How many s, p, d, f and g electrons does No⁴⁺ have?

The nobelium ion No⁴⁺ has 98 electrons and a fixed nucleus, with H = Σᵢ(−½∇ᵢ² − 102/rᵢ) + W (continuum, nonrelativistic, atomic units), where W sums 1/rᵢⱼ over 4753 pairs. Let n count the electrons with orbital angular momentum l. Bound ⟨n⟩ in an exact ground state, of energy E.

Bounds are rounded outwards (lower ones down, upper ones up). The gap and percentages come from the printed numbers.

The Hartree–Fock determinant [Rn] 5f¹² ³H gives E ≤ −32785. So for any number t, a lower bound L on H + tn gives, in the ground state, t⟨n⟩ ≥ L − E ≥ L + 32785. Smearing the 98 electrons to Gaussians of width s lowers their repulsion, and their difference from a screening charge (charges q shaped like exp(−r²/a²)) has a positive Coulomb energy. Dropping that square gives Onsager's inequality W ≥ Σᵢu(rᵢ) − D, with u(r) = maxₛ[Σq erf(r/√(a² + s²))/r − 1/(√(2π)s)] and D = ΣΣqq′/√(π(a² + a′²)). That leaves independent electrons, whose lowest levels we add up. At t = 0, (q, a) = (3.6, 0.02), (14.7, 0.074), (37.1, 0.22), (41.1, 0.7) gives D ≤ 12546.37 (the unrounded sum of self-energies near 259, 1165, 2496, 963 and cross terms near 779, 682, 238, 2651, 969, 2345). At a few radii, with one term for each Gaussian and the smeared electron's self-energy last, adding the terms as rounded:

r | best s | u(r) | screened charge 102 − ru
0.01 | 0.011 | 167 + 220 + 190 + 66 − 36 = 607 | 95.9
0.03 | 0.016 | 108 + 208 + 189 + 66 − 25 = 546 | 85.6
0.1 | 0.034 | 36.0 + 134.9 + 176.1 + 65.7 − 11.7 = 401.0 | 61.9
0.3 | 0.081 | 12.0 + 49.0 + 115.0 + 62.0 − 4.9 = 233.1 | 32.1
1 | 0.28 | 3.60 + 14.70 + 37.10 + 38.61 − 1.42 = 92.59 | 9.4
3 | 1.2 | 1.20 + 4.90 + 12.36 + 13.67 − 0.33 = 31.80 | 6.6

Lower bounds on the filled levels of −½∇² − 102/r + u are 1s² −4609.56, 2s² −823.50, 2p⁶ −801.73, 3s² −217.78, 3p⁶ −206.36, 3d¹⁰ −184.45, 4s² −59.96, 4p⁶ −54.39, 4d¹⁰ −43.78, 4f¹⁴ −28.88, 5s² −15.01, 5p⁶ −12.66, 5d¹⁰ −8.40, 6s² −3.89, 5f¹⁴ −3.22, 6p⁴ −3.22, so E ≥ −20738.82 − 12546.37 ≥ −33286. That gap, 501 or 1.5% of the upper bound's size, gets divided by t, so t can't be small, while a large t distorts the atom.

The term tn shifts every level of one l by t, so t > 0 bounds the count from below and t < 0 from above. Each time the screening is refitted and the levels are refilled. An l that the determinant leaves empty is only lowered. The table has the best t of a round series, and, if that gives information, a smaller and a larger one.

l | t | L | count
s | 150 | −32239 | ≥ 3.6
s | 300 | −31496 | ≥ 4.2
s | 700 | −29896 | ≥ 4.1
s | −20 | −33762 | ≤ 48.9
s | −50 | −34956 | ≤ 43.5
s | −100 | −37476 | ≤ 47.0
p | 100 | −31660 | ≥ 11.2
p | 200 | −30460 | ≥ 11.6
p | 500 | −28512 | ≥ 8.5
p | −20 | −34112 | ≤ 66.4
p | −50 | −35757 | ≤ 59.5
p | −100 | −39018 | ≤ 62.4
d | 20 | −32805 | ≥ −1.0 (no information)
d | 50 | −32209 | ≥ 11.5
d | 100 | −31693 | ≥ 10.9
d | −20 | −34223 | ≤ 71.9
d | −50 | −35961 | ≤ 63.6
d | −100 | −39453 | ≤ 66.7
f | 20 | −32974 | ≥ −9.5 (no information)
f | 50 | −32703 | ≥ 1.6
f | 100 | −32703 | ≥ 0.8
f | −30 | −34574 | ≤ 59.7
f | −70 | −36732 | ≤ 56.4
f | −150 | −42187 | ≤ 62.7
g | −20 | −33686 | ≤ 45.1
g | −50 | −34849 | ≤ 41.3
g | −100 | −37599 | ≤ 48.2

With the p levels raised by 200, (q, a) = (4, 0.022), (15.9, 0.08), (35.2, 0.23), (40.2, 0.8) gives D ≤ 11693.82 and, per electron, the lower bounds 1s² −4628.17, 2s² −837.93, 2p⁶ −616.46, 3s² −230.32, 3d¹⁰ −197.33, 4s² −69.80, 4d¹⁰ −53.84, 4f¹⁴ −39.31, 5s² −21.02, 3p⁶ −19.02, 5d¹⁰ −14.00, 5f¹⁴ −8.11, 6s² −6.06, 6d¹⁰ −3.63, 7s² −2.64, 5g⁴ −2.17, so H + tn ≥ −18765.32 − 11693.82 ≥ −30460. Compared with t = 0, the filling has 4 more in 5g, 10 more in 6d and 2 more in 7s, with 6 fewer in 4p, 6 fewer in 5p and 4 fewer in 6p. Hence the p count is ≥ (−30460 + 32785)/200 ≥ 11.6.

With the d levels lowered by 50, (q, a) = (4.5, 0.023), (18.2, 0.087), (40.3, 0.27), (32.1, 1.5) gives D ≤ 10748.70 and, per electron, the lower bounds 1s² −4637.47, 2s² −849.68, 2p⁶ −827.79, 3d¹⁰ −259.79, 3s² −242.81, 3p⁶ −231.43, 4d¹⁰ −115.85, 4s² −81.72, 4p⁶ −76.21, 5d¹⁰ −74.82, 6d¹⁰ −59.74, 7d¹⁰ −53.72, 8d¹⁰ −51.81, 4f¹² −51.53, so H + tn ≥ −25211.60 − 10748.70 ≥ −35961. Compared with t = 0, the filling has 10 more in 6d, 10 more in 7d and 10 more in 8d, with 2 fewer in 4f, 2 fewer in 5s, 6 fewer in 5p, 14 fewer in 5f, 2 fewer in 6s and 4 fewer in 6p. Hence the d count is ≤ (−35961 + 32785)/(−50) ≤ 63.6.

With the g levels lowered by 50, (q, a) = (4.5, 0.023), (18.5, 0.087), (40.7, 0.29), (31.3, 1.3) gives D ≤ 10763.42 and, per electron, the lower bounds 1s² −4640.63, 2s² −852.79, 2p⁶ −830.93, 3s² −244.68, 3p⁶ −233.46, 3d¹⁰ −212.20, 4s² −80.53, 4p⁶ −75.09, 4d¹⁰ −64.92, 5g¹⁸ −59.50, 6g¹⁸ −52.66, 7g¹⁶ −51.30, so H + tn ≥ −24085.02 − 10763.42 ≥ −34849. Compared with t = 0, the filling has 18 more in 5g, 18 more in 6g and 16 more in 7g, with 14 fewer in 4f, 2 fewer in 5s, 6 fewer in 5p, 10 fewer in 5d, 14 fewer in 5f, 2 fewer in 6s and 4 fewer in 6p. Hence the g count is ≤ (−34849 + 32785)/(−50) ≤ 41.3.

Taking the best rows, and that each count lies between 0 and 98:

l | determinant | certified
s | 2 + 2 + 2 + 2 + 2 + 2 | 4.2 to 43.5
p | 6 + 6 + 6 + 6 + 6 | 11.6 to 59.5
d | 10 + 10 + 10 | 11.5 to 63.6
f | 14 + 12 | 1.6 to 56.4
g | 0 | 0.0 to 41.3

The lower bounds account for 28.9 of the 98 electrons, or 29%. The table shows a positive mean count for s, p, d and f, and leaves that open for g.